Foreseeing from small pieces where a 2-RDM bound needs help: one C=C bond and one C–C σ bond of methylenecyclobutane with its H6–C1–C2–C3 dihedral at 65°

Methylenecyclobutane (C₅H₈, SMILES C=C1CCC1, with its heavy atoms numbered from the left), turned about its C1–C2 bond so that the dihedral H6–C1–C2–C3 is 65° (from 0°). Bond lengths in Å: C1–C2 1.32; C2–C3 1.51. We keep 6 electrons in 6 localized RHF/6-31G orbitals, and freeze the other 32. Filled in the mean field: 1 = σ(C1–C2), 2 = σ(C2–C3), 3 = π(C1–C2). Empty: 4 = π*(C1–C2), 5 = σ*(C2–C3), 6 = σ*(C1–C2).

H = Σ h_pq E_pq + ½ Σ (pq|rs)(E_pq E_rs − δ_qr E_ps), where E_pq = a_p†a_q + b_p†b_q, and a and b annihilate up and down electrons. Our bounds are for this finite model, defined by these rounded integrals, with h_pq = h_qp, (pq|rs) = (qp|rs) = (rs|pq) and all others zero. Repulsion integrals under 10 were replaced by their mean field. All energies are in millihartree.
h11 = −3406, h22 = −2892, h33 = −2438, h44 = −2322, h55 = −1982, h66 = −2062, h12 = −104, h13 = −21, h15 = −29, h16 = 174, h23 = −73, h24 = 12, h25 = −360, h26 = 48, h34 = 213, h45 = −79, h56 = 76
(11|11) = 764, (11|22) = 406, (11|33) = 510, (11|44) = 529, (11|55) = 423, (11|66) = 691, (22|22) = 690, (22|33) = 352, (22|44) = 413, (22|55) = 633, (22|66) = 417, (33|33) = 447, (33|44) = 461, (33|55) = 353, (33|66) = 497, (44|44) = 510, (44|55) = 417, (44|66) = 535, (55|55) = 629, (55|66) = 433, (66|66) = 680
(12|12) = 14, (13|13) = 61, (14|14) = 29, (15|15) = 21, (16|16) = 146, (23|23) = 15, (24|24) = 24, (25|25) = 157, (26|26) = 18, (34|34) = 134, (35|35) = 11, (36|36) = 28, (45|45) = 23, (46|46) = 42, (56|56) = 24
(11|15) = −20, (11|16) = −11, (11|23) = 10, (11|25) = 112, (11|26) = −23, (11|34) = −11, (22|12) = 15, (22|13) = 11, (22|15) = 31, (22|16) = −87, (22|24) = −12, (22|25) = 12, (22|26) = 13, (22|34) = −110, (33|25) = 74, (33|26) = −12, (33|34) = 12, (44|16) = −24, (44|25) = 98, (44|34) = −29, (55|12) = 10, (55|15) = 22, (55|16) = −94, (55|26) = 12, (55|34) = −108, (66|15) = −17, (66|25) = 117, (66|26) = −15
(12|15) = 15, (12|16) = −11, (12|25) = 12, (12|26) = −11, (12|56) = −14, (13|23) = 10, (13|24) = −16, (13|45) = −13, (13|46) = 46, (14|23) = −10, (14|24) = 11, (14|36) = 27, (14|45) = 10, (15|26) = −11, (15|56) = −18, (16|25) = −40, (16|34) = 106, (16|56) = −13, (23|24) = −18, (23|35) = 11, (23|45) = −17, (24|35) = −14, (24|45) = 21, (24|46) = −13, (25|34) = −38, (26|34) = −10, (26|56) = 18, (34|56) = −11, (35|45) = −14, (45|46) = −11

We want to raise a lower bound on the energy E of the lowest singlet. In a large molecule, trying every condition would be too slow. Can small pieces of it, as in the method of increments, tell us which to add? The variational 2-RDM (two-electron reduced density matrix) lower bound, or bootstrap, is a semidefinite program. Its unknowns are the one- and two-body moments (expectation values), and it minimizes ⟨H⟩ under conditions that the true state meets. The moments that it finds, the minimizer, need not be those of any state. They can be taken real, and averaged over spin rotations. We start with the sum rules ⟨N⟩ = 6, ⟨E_pq N⟩ = 6⟨E_pq⟩ and ⟨S²⟩ = 0, and with ⟨O†O⟩ ≥ 0 for every O that removes two electrons (the P condition), adds two (Q) or moves one (G). At each step we try several further conditions, and keep the cheapest that gains at least half as much as the best.

For orbital 1, say, α1 = a1†a1, β1 = b1†b1, α1′ = 1 − α1, n1 = E11, m1 = 2 − n1, S1 is its spin, and z1, s1 and d1 project on zero, single and double occupation. A configuration lists the number of electrons in each orbital. The upper bound comes from a truncated configuration-interaction (CI) trial state, here multireference CISD (up to two electrons moved from 222000 or 220200), at −10746.379. Its main configurations, with their weights rounded down, are 222000 94.5%, 220200 3.2%, 121101 0.72%, 202020 0.67%, 022002 0.23%, 211110 0.20%. We build several such states with the help of full CI, which is affordable here, and pick one with a small error. Full CI also guides the search, by showing how much is left to gain. Numbers are computed in floating point unless they are called proved. Proved bounds are rounded outwards. Unproved energies and gains can be off by 1 in their last digit, as we round them so that they add up. Working uses the printed numbers, an expectation value given without working uses the unrounded moments, and a 0 may be a small number rounded.

We group each empty orbital with the filled one with which it has the largest exchange integral (pq|pq), which gives {1,6}, {2,5} and {3,4}. A piece is a few of these groups, with the other orbitals frozen at their mean-field occupations. P, Q and G are exact for two electrons or two holes, so the error starts with pairs of groups. We compare them with the lowest singlet of each such piece that has two to four empty orbitals.
piece | filled orbitals | largest integral that excites both | gap
{1,2,5,6} | σ(C1–C2) and σ(C2–C3) | (16|25) = −40 | 0.716
{1,3,4,6} | σ(C1–C2) and π(C1–C2) | (16|34) = 106 | 1.031
{2,3,4,5} | σ(C2–C3) and π(C1–C2) | (25|34) = −38 | 1.601
If these errors simply added, the whole bound's would be 3.348.

Step 1. P, Q and G give −10751.915, which leaves a gap of 5.536. We show a few of the moments, rounded, in units of 10⁻⁴. We mostly pick ones that differ a lot from the trial state's, or that a test below depends on.
moment | meaning | trial state | minimizer
d5 | σ*(C2–C3) doubly occupied | 71 | 94
m1m2 | holes in σ(C1–C2) times holes in σ(C2–C3) | 6 | 73
m2m3 | holes in σ(C2–C3) times holes in π(C1–C2) | 38 | 116
S1·S5 | spin correlation of σ(C1–C2) and σ*(C2–C3) | 1 | 7
S4·S5 | spin correlation of π*(C1–C2) and σ*(C2–C3) | −19 | −22
E52² | a pair from σ(C2–C3) to σ*(C2–C3) | −1651 | −1841
E61E43 | electrons from σ(C1–C2) to σ*(C1–C2) and from π(C1–C2) to π*(C1–C2) | −1473 | −1595
Against the trial state, the minimizer changes the terms of H that move no electrons by +7.88. Among the others, it saves most on moving a pair from σ(C2–C3) to σ*(C2–C3) (−2.97), then two electrons from σ(C1–C2) and π(C1–C2) to π*(C1–C2) and σ*(C1–C2) (−2.75), then a pair from σ(C1–C2) to σ*(C1–C2) (−1.96).
With K = n4 + n5 + n6 electrons excited, ⟨K(K − 1)⟩/⟨K⟩ would be 1 for double excitations alone. It is 1.03 in the trial state and 1.32 in the minimizer, whose excitations come in larger bunches.

To find the numbered tests, we scan thousands of simple inequalities at the minimizer, and pick a few that it breaks, favouring short ones with a large estimated gain.

(1) W = S4·S5 − S1·S5 vanishes unless σ*(C2–C3) has an unpaired electron. If only orbital 4 has one too, W ≥ −¾, and if only 1 has, W ≥ −¼. If both have, W is 0 in the quartet and ±½√3 in the doublets. So, rounding down, W ≥ −⅞ s5.
⟨⅞ s5 + S4·S5 − S1·S5⟩ = ⅞(21) + (−22) − 7 ≈ −10.6, which is impossible. The trial state gives 8.3.

(2) The spin of π*(C1–C2) can couple to σ*(C2–C3) only while that holds one electron, and S4·S5 is −¾ in a singlet and ¼ in a triplet. So S4·S5 ≥ −¾ s5.
⟨¾ s5 + S4·S5⟩ = ¾(21) + (−22) = −6.25, which is impossible. The trial state gives 5.5.

Erdahl's T1 condition is ⟨O†O + OO†⟩ ≥ 0 for any sum O of products of three annihilators. The three-body terms cancel. T2 is like T1, but for products of a creator followed by two annihilators. Braces limit O to some orbitals. Doublet or quartet limits O to that spin. We can ask that a few orbitals have a positive reduced density matrix, with only the electron numbers and spins that the other orbitals can complete. Its higher moments are new unknowns, shared with any other condition on those orbitals.
A condition's cost is its number of Lagrange multipliers: one for an equation or inequality, and r(r + 1)/2 for each spin block with r rows, which makes 2034 for P, Q and G. Its gain is the rise in the bound when we add it and solve again. Its gain in its piece is defined in the same way, for the piece made of its own orbitals, with the conditions kept so far that lie there.
condition | cost | gain in its piece | gain
T1 on {1,2,5,6} | 220 | 0.700 | 0.625
T1 on {1,3,4,6} | 220 | 0.820 | 0.620
quartet T2 on {1,3,4,6} | 300 | 0.820 | 0.643
quartet T2 on {2,3,4,5} | 300 | 1.559 | 1.537
density matrix of {1,2,5,6} | 860 | 0.716 | 1.805
density matrix of {2,3,4,5} | 860 | 1.601 | 1.760
We keep quartet T2 on {2,3,4,5}, and the gap falls to 3.999.

Step 2.
moment | meaning | trial state | minimizer
d6 | σ*(C1–C2) doubly occupied | 28 | 40
m1m2 | holes in σ(C1–C2) times holes in σ(C2–C3) | 6 | 88
m1n6 | holes in σ(C1–C2) times electrons in σ*(C1–C2) | 182 | 231
m2n6 | holes in σ(C2–C3) times electrons in σ*(C1–C2) | 9 | 86
E61² | a pair from σ(C1–C2) to σ*(C1–C2) | −1000 | −1151
⟨K(K − 1)⟩/⟨K⟩ is 1.32, against 1.03 in the trial state.

The negative eigenvalues of the whole T1 matrix, over spin orbitals, add up to −676 in those units, with most weight on products of the orbitals 235 (8%), 146 (7%), 136 (7%) and 134 (6%). Those of T2 add up to −3164, led by 4†16 (3%), 3†34 (3%), 4†34 (3%) and 4†25 (3%).

(3) The spin of σ*(C1–C2) can't pair fully with σ(C1–C2) and π*(C1–C2) at once. They have spin j ≤ 1, and its product with a spin ½ is at least −(j + 1)/2. So S6·(S1 + S4) ≥ −s6.
⟨s6 + S1·S6 + S4·S6⟩ = 75 + (−45) + (−38) = −8, which is impossible. The trial state gives 5.1.

(4) This tests the amplitude for moving a pair from σ(C1–C2) to σ(C2–C3) with the T1 operators u = a1b1a6, v = b1a2a6 and w = a2b2a6, writing (u,v) for ⟨u†v + vu†⟩.
(u,u) = ⟨α1β1α6 + α1′β1′α6′⟩ = ⟨½ n6 + z1 − ½ m1n6⟩ = ½(155) + 39 − ½(231) = 1
(v,v) = ⟨β1α2α6 + β1′α2′α6′⟩ = ⟨½ n6 + ¼ m1m2 − ¼ m1n6 − ¼ m2n6 − ⅓ S1·S2 − ⅓ S1·S6 + ⅓ S2·S6⟩ = ½(155) + ¼(88) − ¼(231) − ¼(86) − ⅓(−9) − ⅓(−45) + ⅓(6) ≈ 40
(w,w) = ⟨α2β2α6 + α2′β2′α6′⟩ = ⟨½ n6 + z2 − ½ m2n6⟩ = ½(155) + 81 − ½(86) = 115.5
(u,v) = ⟨a2†a1β1′ − a2†a1α6⟩ = ⟨½ E21m1 − ⅙ E21n6 + ⅙ E61E26⟩ = ½(−12) − ⅙(4) + ⅙(−31) ≈ −11.8
(u,w) = ⟨a2†b2†b1a1⟩ = ⟨½ E21²⟩ = ½(41) = 20.5
(v,w) = ⟨b2†b1α2′ − b2†b1α6⟩ = ⟨½ m2E21 − ⅓ E21n6 − ⅙ E61E26⟩ = ½(−5) − ⅓(4) − ⅙(−31) ≈ 1.3
For O = 5u + v − w, (O,O) = 25(1) + 40 + 115.5 + 10(−11.8) − 10(20.5) − 2(1.3) ≈ −145, which is impossible. The trial state gives 148.

T2′ extends T2 by letting each of its two squares add its own single annihilators, on any of the same orbitals, to O.
condition | cost | gain in its piece | gain
T1 on {1,2,5,6} | 220 | 0.700 | 0.325
T1 on {2,3,4,5} | 220 | 0.000 | 0.044
quartet T2 on {1,3,4,6} | 300 | 0.820 | 0.245
density matrix of {1,2,5,6} | 860 | 0.716 | 1.145
density matrix of {2,3,4,5} | 860 | 0.041 | 0.223
T2′ on {1,2,5,6} | 2928 | 0.716 | 0.750
T2′ on {1,3,4,6} | 2928 | 1.029 | 0.510
The last addition has cut the gain of the density matrix of {2,3,4,5} from 1.760 to 0.223. We keep the density matrix of {1,2,5,6}, and the gap falls to 2.854.

Step 3.
moment | meaning | trial state | minimizer
d4 | π*(C1–C2) doubly occupied | 334 | 371
m3 | holes in π(C1–C2) | 777 | 835
n4 | electrons in π*(C1–C2) | 778 | 837
z1 | σ(C1–C2) empty | 28 | 38
E61E43 | electrons from σ(C1–C2) to σ*(C1–C2) and from π(C1–C2) to π*(C1–C2) | −1473 | −1549

(5) This tests the spins and occupations of π*(C1–C2), σ*(C2–C3) and σ*(C1–C2) with the T2 operators u = b1†a1a6, v = b4†a4a6 and w = b5†a5a6.
(u,u) = ⟨α1β1′α6 + α1′β1α6′⟩ = ⟨½ m1 − z1 + ⅔ S1·S6⟩ = ½(154) − 38 + ⅔(−42) = 11
(v,v) = ⟨α4β4′α6 + α4′β4α6′⟩ = ⟨½ n4 − d4 + ⅔ S4·S6⟩ = ½(837) − 371 + ⅔(−36) = 23.5
(w,w) = ⟨α5β5′α6 + α5′β5α6′⟩ = ⟨½ n5 − d5 + ⅔ S5·S6⟩ = ½(195) − 77 + ⅔(−5) ≈ 17.2
(u,v) = ⟨−a1†b4†b1a4⟩ = ⟨⅔ S1·S4⟩ = ⅔(23) ≈ 15.3
(u,w) = ⟨−a1†b5†b1a5⟩ = ⟨⅔ S1·S5⟩ = ⅔(2) ≈ 1.3
(v,w) = ⟨−a4†b5†b4a5⟩ = ⟨⅔ S4·S5⟩ = ⅔(−26) ≈ −17.3
For O = u − v − w, (O,O) = 11 + 23.5 + 17.2 − 2(15.3) − 2(1.3) + 2(−17.3) = −16.1, which is impossible. The trial state gives 6.9.

condition | cost | gain in its piece | gain
quartet T2 on {1,2,5,6} | 300 | 0.000 | 0.000
density matrix of {1,3,4,6} | 860 | 1.031 | 0.716
density matrix of {2,3,4,5} | 860 | 0.041 | 0.372
T2′ on {1,2,5,6} | 2928 | 0.000 | 0.000
T2′ on {1,3,4,6} | 2928 | 1.029 | 0.448
T2′ on {2,3,4,5} | 2928 | 0.041 | 0.198
The last addition has raised the gain of the density matrix of {2,3,4,5} from 0.223 to 0.372. We keep the density matrix of {1,3,4,6}, and the gap falls to 2.138.

Step 4. The unit is now 10⁻⁵.
moment | meaning | trial state | minimizer
n4 | electrons in π*(C1–C2) | 7777 | 8157
m2n5 | holes in σ(C2–C3) times electrons in σ*(C2–C3) | 3077 | 3406
m3n4 | holes in π(C1–C2) times electrons in π*(C1–C2) | 14291 | 15049
n4n5 | electrons in π*(C1–C2) times electrons in σ*(C2–C3) | 382 | 721
E61E43 | electrons from σ(C1–C2) to σ*(C1–C2) and from π(C1–C2) to π*(C1–C2) | −14733 | −15420
Against the trial state, the minimizer changes the terms of H that move no electrons by +4.72. Among the others, it saves most on moving two electrons from σ(C1–C2) and π(C1–C2) to π*(C1–C2) and σ*(C1–C2) (−1.33), then a pair from σ(C2–C3) to σ*(C2–C3) (−1.11), then a pair from π(C1–C2) to π*(C1–C2) (−0.97).

The negative eigenvalues of T1 add up to −2210, led by 346 (10%), 125 (10%), 235 (9%) and 134 (7%). Those of T2 add up to −9630, led by 4†34 (5%), 4†25 (5%), 3†34 (4%) and 3†25 (4%).

(6) This tests the amplitude for moving two electrons from π(C1–C2) and π*(C1–C2) to σ(C2–C3) and σ*(C2–C3) with the T1 operators u = a1a2a5 and v = a1a3a4.
(u,u) = ⟨α1α2α5 + α1′α2′α5′⟩ = ⟨½ n5 + ¼ m1m2 − ¼ m1n5 − ¼ m2n5 + ⅓ S1·S2 + ⅓ S1·S5 + ⅓ S2·S5⟩ = ½(1937) + ¼(205) − ¼(233) − ¼(3406) + ⅓(−68) + ⅓(12) + ⅓(−58) = 72
(v,v) = ⟨α1α3α4 + α1′α3′α4′⟩ = ⟨½ n4 + ¼ m1m3 − ¼ m1n4 − ¼ m3n4 + ⅓ S1·S3 + ⅓ S1·S4 + ⅓ S3·S4⟩ = ½(8157) + ¼(945) − ¼(1029) − ¼(15049) + ⅓(−371) + ⅓(198) + ⅓(−466) ≈ 82
(u,v) = ⟨a2†a5†a4a3⟩ = ⟨⅙ E23E54 − ⅙ E53E24⟩ = ⅙(383) − ⅙(−150) ≈ 89
For O = u − v, (O,O) = 72 + 82 − 2(89) = −24, which is impossible. The trial state gives 34.

condition | cost | gain in its piece | gain
T1 on {1,2,5,6} | 220 | 0.000 | 0.000
T1 on {1,3,4,6} | 220 | 0.000 | 0.000
quartet T2 on {1,2,5,6} | 300 | 0.000 | 0.000
quartet T2 on {1,3,4,6} | 300 | 0.000 | 0.000
density matrix of {2,3,4,5} | 860 | 0.041 | 0.465
T2′ on {1,3,4,6} | 2928 | 0.000 | 0.000
The last addition has raised the gain of the density matrix of {2,3,4,5} from 0.372 to 0.465. We keep the density matrix of {2,3,4,5}, and the gap falls to 1.673.

In one more step we solve with 6 conditions, but find none that narrows the gap, so we stop.

At two of the four steps, a condition with the largest gain in its piece also gained most in the whole. These four additions cost 2880. Leaving out each addition in turn would lose 0.000, 1.487, 0.809 and 0.465. So quartet T2 on {2,3,4,5} could now be dropped. For comparison, P, Q and G would leave 1.318 with all of T1 at a cost of 2695, or 0.588 with all of T2′ at a cost of 30201.

For the conditions that we kept, the Lagrange multipliers write H as a constant plus terms with nonnegative expectation values (a sum-of-squares certificate, too long to print). Rounding them and the trial state, checking in exact arithmetic and rounding the result outwards proves −10748.053 ≤ E ≤ −10746.378.
Evaluating the certificate in the trial state shows where the remaining gap is, rounded so as to add up: 0.102 in P, 0.095 in Q, 0.984 in G, 0.158 in the density matrix of {1,2,5,6}, 0.185 in the density matrix of {1,3,4,6} and 0.149 in the density matrix of {2,3,4,5}. The other condition has under 0.001. Full CI gives −10746.881, so 0.502 of the gap is the trial state's own error.